An angle-dependent inverse-square term in two dimensions

(a) In polar coordinates in two dimensions, let K = −∇² + r² + V(θ)/r² with V = 2 + (1/2) cos θ − (1/4) cos 2θ + (1/2) cos 3θ (ħ²/2m = 1). Decide whether K is bounded below among states odd in θ, and if so enclose its lowest energy E₀ there.
(b) As in (a), with V = 2 + (1/2) cos θ − cos 2θ + (1/2) cos 3θ.
(c) As in (a), with V = 2 + (1/2) cos θ − 2 cos 2θ + (1/2) cos 3θ.

Bounds are rounded outwards (lower ones down, upper ones up). Gaps and percentages come from the rounded numbers as printed.

(a) Let Λ be the lowest level among states odd in θ of the angular operator H = −d²/dθ² + V. The radial problem has Λ/r², so by Hardy's inequality K is bounded below in this sector if Λ > 0, and not if Λ < 0. Writing ψ = f(θ) sin θ turns H into −Δ + V on f, where Δf = f″ + 2f′ cot θ, with weight sin²θ, and V gains the constant 1. With c = cos θ ∈ [−1, 1] and the constant 1 included, V = 2c³ − c²/2 − c + 13/4.

For real W(θ), integrating ‖f′ + Wf‖² by parts gives H = A†A + U, with A = d/dθ + W and U = V + div W − W², where div W = W′ + 2W cot θ. As A†A ≥ 0, Λ ≥ inf U, and a number lies under U if the difference can be written with no negative term. With W = (bc² + ac) sin θ, U = b²c⁶ + 2abc⁵ + (a² − b²)c⁴ + (−2ab + 5b + 2)c³ + (−a² + 4a − 1/2)c² − (2b + 1)c + 13/4 − a, and inf U is largest near a = 0.194 and b = −0.432. For W = (5c/24 − 5c²/12) sin θ,
  div W = −25c³/12 + 5c²/6 + 5c/6 − 5/24 and W² = −25c⁶/144 + 25c⁵/144 + 25c⁴/192 − 25c³/144 + 25c²/576
  U = 25c⁶/144 − 25c⁵/144 − 25c⁴/192 + 13c³/144 + 167c²/576 − c/6 + 73/24
  U − 301/100 = (25/114)(c − 19/50)² + (25/144)c²(c² − c/2 − 1/2)² + c²(c/288 + 149/5472) ≥ 0
so Λ ≥ 301/100 = 3.01.

Take f = 1 + c/16, so that f′ = −(1/16) sin θ. Averaging over the normalized measure, ⟨cⁿ⁺²⟩/⟨cⁿ⟩ = (n + 1)/(n + 4) and odd moments vanish, so ⟨c²⟩ = 1/4 and ⟨c⁴⟩ = 1/8. Then
  norm = ⟨c²/256 + c/8 + 1⟩ = 1/1024 + 1 = 1025/1024
  kinetic = ⟨−c²/256 + 1/256⟩ = −1/1024 + 1/256 = 3/1024
  potential = ⟨c⁵/128 + 127c⁴/512 + 495c³/256 − 627c²/1024 − 19c/32 + 13/4⟩ = 127/4096 − 627/4096 + 13/4 = 3203/1024
and Λ ≤ (3/1024 + 3203/1024)/(1025/1024) = 3206/1025 < 3.1279.

So K is bounded below in this sector. Its Friedrichs extension has E₀ = 2(1 + √Λ), which increases with Λ: E₀ ≥ 2(1 + √(301/100)) = 2 + √301/5 > 5.4698 and E₀ ≤ 2(1 + √(3206/1025)) = 2 + 2√131446/205 < 5.5372.

So 5.4698 ≤ E₀ ≤ 5.5372, a gap of 1.2% of E₀ itself. Numerically (uncertified) E₀ ≈ 5.53195. On the same scale the lower bound misses it by 1.1%, and the upper by 0.095%.

(b) With c = cos θ ∈ [−1, 1] and the constant 1 included, V = 2c³ − 2c² − c + 4.

With W = (bc² + ac) sin θ, U = b²c⁶ + 2abc⁵ + (a² − b²)c⁴ + (−2ab + 5b + 2)c³ + (−a² + 4a − 2)c² − (2b + 1)c + 4 − a, and inf U is largest near a = 0.584 and b = −0.453. For W = (3c/5 − 9c²/20) sin θ,
  div W = −9c³/4 + 12c²/5 + 9c/10 − 3/5 and W² = −81c⁶/400 + 27c⁵/50 − 63c⁴/400 − 27c³/50 + 9c²/25
  U = 81c⁶/400 − 27c⁵/50 + 63c⁴/400 + 29c³/100 + c²/25 − c/10 + 17/5
  U − 169/50 = (c − 1/3)²[(c + 1/2)²[(1 − c)(81/200 − 81c/400) + 27/1600] + (6479/96000 − c/40)] + (363/8000)(c − 13/99)² ≥ 0
so Λ ≥ 169/50 = 3.38.

Take f = 1 + c²/3, so that f′ = −(2c/3) sin θ. Averaging over the normalized measure, ⟨cⁿ⁺²⟩/⟨cⁿ⟩ = (n + 1)/(n + 4) and odd moments vanish, so ⟨c²⟩ = 1/4, ⟨c⁴⟩ = 1/8 and ⟨c⁶⟩ = 5/64. Then
  norm = ⟨c⁴/9 + 2c²/3 + 1⟩ = 1/72 + 1/6 + 1 = 85/72
  kinetic = ⟨−4c⁴/9 + 4c²/9⟩ = −1/18 + 1/9 = 1/18
  potential = ⟨2c⁷/9 − 2c⁶/9 + 11c⁵/9 − 8c⁴/9 + 4c³/3 + 2c²/3 − c + 4⟩ = −5/288 − 1/9 + 1/6 + 4 = 1163/288
and Λ ≤ (1/18 + 1163/288)/(85/72) = 1179/340 < 3.4677.

So K is bounded below in this sector. Its Friedrichs extension has E₀ = 2(1 + √Λ), which increases with Λ: E₀ ≥ 2(1 + √(169/50)) = 2 + 13√2/5 > 5.6769 and E₀ ≤ 2(1 + √(1179/340)) = 2 + 3√11135/85 < 5.7244.

So 5.6769 ≤ E₀ ≤ 5.7244, a gap of 0.83% of E₀ itself. Numerically (uncertified) E₀ ≈ 5.72107. On the same scale the lower bound misses it by 0.77%, and the upper by 0.058%.

(c) With c = cos θ ∈ [−1, 1] and the constant 1 included, V = 2c³ − 4c² − c + 5.

With W = (bc² + ac) sin θ, U = b²c⁶ + 2abc⁵ + (a² − b²)c⁴ + (−2ab + 5b + 2)c³ + (−a² + 4a − 4)c² − (2b + 1)c + 5 − a, and inf U is largest near a = 1.08 and b = −0.395. For W = (21c/20 − 2c²/5) sin θ,
  div W = −2c³ + 21c²/5 + 4c/5 − 21/20 and W² = −4c⁶/25 + 21c⁵/25 − 377c⁴/400 − 21c³/25 + 441c²/400
  U = 4c⁶/25 − 21c⁵/25 + 377c⁴/400 + 21c³/25 − 361c²/400 − c/5 + 79/20
  U − 149/40 = (c − 5/8)²[(4/25)(c² − 2c − 11/6)² + (2/75)(c + 5/16)² + 1/180] + (1/128)(c + 9/8)² + 19/10240 ≥ 0
so Λ ≥ 149/40 = 3.725.

Take f = 1 + 2c²/3, so that f′ = −(4c/3) sin θ. Averaging over the normalized measure, ⟨cⁿ⁺²⟩/⟨cⁿ⟩ = (n + 1)/(n + 4) and odd moments vanish, so ⟨c²⟩ = 1/4, ⟨c⁴⟩ = 1/8 and ⟨c⁶⟩ = 5/64. Then
  norm = ⟨4c⁴/9 + 4c²/3 + 1⟩ = 1/18 + 1/3 + 1 = 25/18
  kinetic = ⟨−16c⁴/9 + 16c²/9⟩ = −2/9 + 4/9 = 2/9
  potential = ⟨8c⁷/9 − 16c⁶/9 + 20c⁵/9 − 28c⁴/9 + 2c³/3 + 8c²/3 − c + 5⟩ = −5/36 − 7/18 + 2/3 + 5 = 185/36
and Λ ≤ (2/9 + 185/36)/(25/18) = 193/50 = 3.86.

So K is bounded below in this sector. Its Friedrichs extension has E₀ = 2(1 + √Λ), which increases with Λ: E₀ ≥ 2(1 + √(149/40)) = 2 + √1490/10 > 5.8600 and E₀ ≤ 2(1 + √(193/50)) = 2 + √386/5 < 5.9294.

So 5.8600 ≤ E₀ ≤ 5.9294, a gap of 1.2% of E₀ itself. Numerically (uncertified) E₀ ≈ 5.92517. On the same scale the lower bound misses it by 1.1%, and the upper by 0.071%.